Electron capture from hydrogen (n = 2) into Mg¹¹⁺ (n = 14)

An electron in ℝ³ has H = −½Δ − 12/r_A − 1/r_B in atomic units, with A and B fixed R apart. In ξ = (r_A+r_B)/R and η = (r_B−r_A)/R, the level 15tσ of MgH¹²⁺ has axial angular momentum m = 0, no node in ξ and 14 nodes in η, and 16uσ has one more in η (the names are those of the united atom). How close do their energies E come for 40 ≤ R ≤ 50?

Bounds are rounded outwards (lower ones down, upper ones up). Percentages and the tables' bounds on the gap come from the printed numbers.

A's n = 14 parabolic state with n₁ = 0, n₂ = 13 has E ≈ −18/49 − 1/R − 91/(4R²) − 4459/(8R³), and B's n = 2 state with n₂ = 1 has E ≈ −1/8 − 12/R − 36/R² − 72/R³. To order 1/R these uncertified curves meet at 11/(95/392) = 45.4, and with all their terms at 45.6. Their combinations have 13 + 1 = 14 or 15 nodes in η.

With E = −2p²/R², 2r_Ar_B(H−E) is the sum of X = −∂(ξ²−1)∂ + p²(ξ²−1) − 13Rξ on ξ > 1 and Y = −∂(1−η²)∂ + p²(1−η²) − 11Rη on |η| < 1. Both levels use X's lowest eigenvalue α, with Y's 15th or 16th β. Those never coincide, so 15tσ and 16uσ can't cross. As α + β grows with p and vanishes at a level, the level is above a trial energy exactly when α + β > 0 there. On Laguerre and Legendre series, X and Y are diagonal plus a sum of squares. Dropping the squares beyond a cut gives exact floors under α and β, and zeroing the coefficients beyond it gives ceilings.
At R = 45.5 and p = 20.7, 15tσ has α ≤ −566 and β ≤ 564, so α + β ≤ −2, and 16uσ has α ≥ −567 and β ≥ 569, so α + β ≥ 2. In Y, 428.5(1−η²) − 500.5η crests at η = −0.58 with the value 574.6, 11.3 above 15tσ's β ≈ 563.3, so the electron has to tunnel from B to A.

At 45.5, cuts at N Laguerre and L Legendre terms give:
N | L | 15tσ | 16uσ | apart by at least | time
3 | 24 | [−1.25, −0.38] | [−0.95, −0.34] | overlap | 30 ms
3 | 27 | [−0.764, −0.408] | [−0.695, −0.373] | overlap | 30 ms
3 | 30 | [−0.576, −0.413] | [−0.536, −0.395] | overlap | 30 ms
4 | 33 | [−0.4245, −0.4163] | [−0.4107, −0.4062] | 0.0056 | 30 ms
4 | 36 | [−0.4190, −0.4182] | [−0.4087, −0.4081] | 0.0095 | 30 ms
4 | 39 | [−0.4185, −0.4184] | [−0.4084, −0.4082] | 0.01 | 30 ms

From 40 to 50 the two trade places. The last column has each one's probability (uncertified) of being on B's side of the crest in Y's potential.
R | 15tσ | 16uσ | gap ≤ | on B
40 | [−0.456, −0.455] | [−0.423, −0.422] | 0.034 | 0.70, 0.24
44 | [−0.427, −0.426] | [−0.414, −0.413] | 0.014 | 0.52, 0.41
45.5 | [−0.41842, −0.41841] | [−0.40830, −0.40829] | 0.0102 | 0.26, 0.65
47 | [−0.413, −0.412] | [−0.401, −0.400] | 0.013 | 0.07, 0.84
50 | [−0.407, −0.406] | [−0.384, −0.383] | 0.024 | <0.01, 0.90

A table says nothing between its rows, but the product RE falls as R grows, by the virial theorem. So on a stretch [x, y] the gap is at least (y × 16uσ's floor at y − x × 15tσ's ceiling at x)/y. For instance,
on [48, 50], (48×0.41 − 50×0.384)/50 ≥ 0.00960;
on [46.9, 48], (46.9×0.4132 − 48×0.3951)/48 ≥ 0.00863;
on [46.09, 46.9], (46.09×0.4159 − 46.9×0.4013)/46.9 ≥ 0.00741;
on [45.42, 46.09], (45.42×0.4187 − 46.09×0.4056)/46.09 ≥ 0.00701;
on [44.7, 45.42], (44.7×0.4224 − 45.42×0.4087)/45.42 ≥ 0.00700;
on [41.8, 43.7], (41.8×0.4419 − 43.7×0.4146)/43.7 ≥ 0.00808;
on [40, 41.8], (40×0.455 − 41.8×0.42)/41.8 ≥ 0.0154.
8 stretches prove a gap of at least 0.00600, 22 stretches (0.9 s) prove 0.00950, and 43 stretches (1.8 s) prove 0.00995. So the least gap is in [0.00995, 0.0102], which fixes it to 2.5%; its top end is 8.2% of hydrogen's n = 2 binding energy.

The slopes of the two series differ by 11/R² + 26.5/R³ − 1456/R⁴ = 0.00525 at R = 45.5. With that, Landau–Zener theory (no bound) gives even odds of capture in one passage at the radial speed π(0.0102)²/(2 ln 2 × 0.00525) = 0.045.